Rydberg blockade on a king's graph with vacancies (15 atoms), at detuning Δ = 1.5

15 atoms sit on a square grid of spacing 1 (dots are empty):
  1  .  .  2  3
  4  5  6  7  8
  .  9 10  . 11
 12 13 14  . 15
A radius of 1.6 blockades 29 pairs. No such pair may be doubly excited. In units of half the Rabi frequency, H = −Σ σˣᵢ − Δk on the allowed configurations, where k counts excited atoms and Δ = 1.5. Bound the lowest energy E₀.

Bounds, including those on Hψ/ψ, ⟨k⟩ and the cliques' levels, are rounded outwards (lower ones down, upper ones up). Widths come from the printed bounds.

Keeping the blockade only inside the cliques {1,4,5}, {2,3,7,8}, {6}, {9,10,13,14}, {11,15}, {12} enlarges the space, which can only lower the energy. Each clique is then a superatom whose drive grows as √size, with lowest level −(1.5 + √(2.25 + 4×4))/2 > −2.887, −(1.5 + √(2.25 + 4×3))/2 > −2.638, −(1.5 + √(2.25 + 4×2))/2 > −2.351 and −(1.5 + √(2.25 + 4×1))/2 = −2, so E₀ ≥ −2×2.887 − 2.638 − 2.351 − 2×2 = −14.763.

Off-diagonal elements are ≤ 0, so E₀ ≥ min Hψ/ψ for any ψ > 0 (Barta). The N(k) configurations with k excitations leave at most F(k) atoms free to be excited. Take ψ = 0.95ᵏ. Then Hψ/ψ (last column) is lowest for an excited set that leaves the most free:
k | N | such a set | its free atoms | F | −k/0.95 − 1.5k − 0.95F ≥
0 | 1 | {} | {1…15} | 15 | −14.25
1 | 15 | {15} | {1…10,12,13,14} | 13 | −14.91
2 | 76 | {1,15} | {2,3,6…10,12,13,14} | 10 | −14.61
3 | 163 | {12,14,15} | {1…8} | 8 | −15.26
4 | 154 | {1,12,14,15} | {2,3,6,7,8} | 5 | −14.97
5 | 57 | {1,3,6,12,14} | {11,15} | 2 | −14.67
6 | 6 | {1,3,6,11,12,14} | {} | 0 | −15.32
So this ψ gives E₀ ≥ −15.32. From above, ψ = 1.3ᵏ weights the rows by N×1.69ᵏ ≈ 1, 25.4, 217, 787, 1256, 786, 140. The unrounded weights give ⟨k⟩ ≥ 3.9266, so E₀ ≤ −(1.5 + 2/1.3)⟨k⟩ ≤ −11.93.

Now let ψ be any function of k. Barta gives E₀ ≥ −14.95 if every ratio r(k) = ψ(k+1)/ψ(k) has F(k)r(k) ≤ 14.95 − 1.5k − k/r(k−1). Rounding each down:
  r(0) = 14.95/15 → 0.996
  r(1) = (14.95 − 1.5 − 1/0.996)/13 → 0.957
  r(2) = (14.95 − 3 − 2/0.957)/10 → 0.986
  r(3) = (14.95 − 4.5 − 3/0.986)/8 → 0.925
  r(4) = (14.95 − 6 − 4/0.925)/5 → 0.925
  r(5) = (14.95 − 7.5 − 5/0.925)/2 → 1.022
and finally 14.95 − 9 − 6/1.022 ≈ 0.079 ≥ 0. This is a tridiagonal eigenproblem with squared off-diagonals (k+1)F(k) = 15, 26, 30, 32, 25, 12. Rayleigh's upper bound replaces F(k) by its mean (k+1)N(k+1)/N(k), giving 15, 2²×76/15 ≈ 20.3, 3²×163/76 ≈ 19.3, 4²×154/163 ≈ 15.1, 5²×57/154 ≈ 9.25, 6²×6/57 ≈ 3.79.

Or each excited atom brings its own factor:
atoms | neighbours | factor | true occupation ≈
15 | 15: {11} | 1.18 | 0.56
1 | 1: {4,5} | 1.09 | 0.36
12 | 12: {9,13} | 1.61 | 0.78
3 | 3: {2,7,8} | 1.02 | 0.50
4 | 4: {1,5,9} | 1.09 | 0.35
11 | 11: {7,8,15} | 1.17 | 0.19
14 | 14: {9,10,13} | 1.53 | 0.75
2 | 2: {3,6,7,8} | 0.52 | 0.02
8 | 8: {2,3,7,11} | 1.01 | 0.20
13 | 13: {9,10,12,14} | 0.36 | 0.01
5 | 5: {1,4,6,9,10} | 0.46 | 0.01
6 | 6: {2,5,7,9,10} | 1.43 | 0.70
7 | 7: {2,3,6,8,10,11} | 0.51 | 0.01
10 | 10: {5,6,7,9,13,14} | 0.53 | 0.01
9 | 9: {4,5,6,10,12,13,14} | 0.25 | 0.001
Of the 472 configurations, none is worse than the first of these three:
  none excited, all free: −2×1.09 − 0.52 − 1.02 − 0.46 − 1.43 − 0.51 − 1.01 − 0.25 − 0.53 − 1.17 − 1.61 − 0.36 − 1.53 − 1.18 ≥ −13.760
  {5,7,13,15} excited, none free: −6 − 1/0.46 − 1/0.51 − 1/0.36 − 1/1.18 ≥ −13.760
  {13} excited, {1…8,11,15} free: −1.5 − 1/0.36 − 2×1.09 − 0.52 − 1.02 − 0.46 − 1.43 − 0.51 − 1.01 − 1.17 − 1.18 ≥ −13.758
So E₀ ≥ −13.760, against −15.32 with one factor.

Barta's and Rayleigh's bounds, each optimized separately, with parameters counted after symmetry and widths relative to the 3.9894 that driving provably gains below −9:
  ψ(k), from the two tridiagonal eigenvalues (6 parameters): [−14.9402, −12.0301], 73%
  a factor per excited atom (15 parameters): [−13.7366, −12.9637], 19%
  × a function of k (20 parameters): [−13.4772, −12.9665], 13%
  × a factor per free atom (30 parameters, 0.2 s): [−13.0850, −12.9873], 2.4%
  × pair factors at distance 2 in the blockade graph (56 parameters, 0.6 s): [−13.0529, −12.9878], 1.6%
  eigenvector (all 472 configurations): [−12.9895, −12.9894]

Elsewhere ψ(k) gives [−3.34, −3.03] at Δ = −4, [−9.59, −7.50] at Δ = 0, [−17.09, −14.22] at Δ = 2 and [−120.61, −120.18] at Δ = 20. For large Δ the ends approach −6Δ − 12/Δ and −6Δ − 3.79/Δ.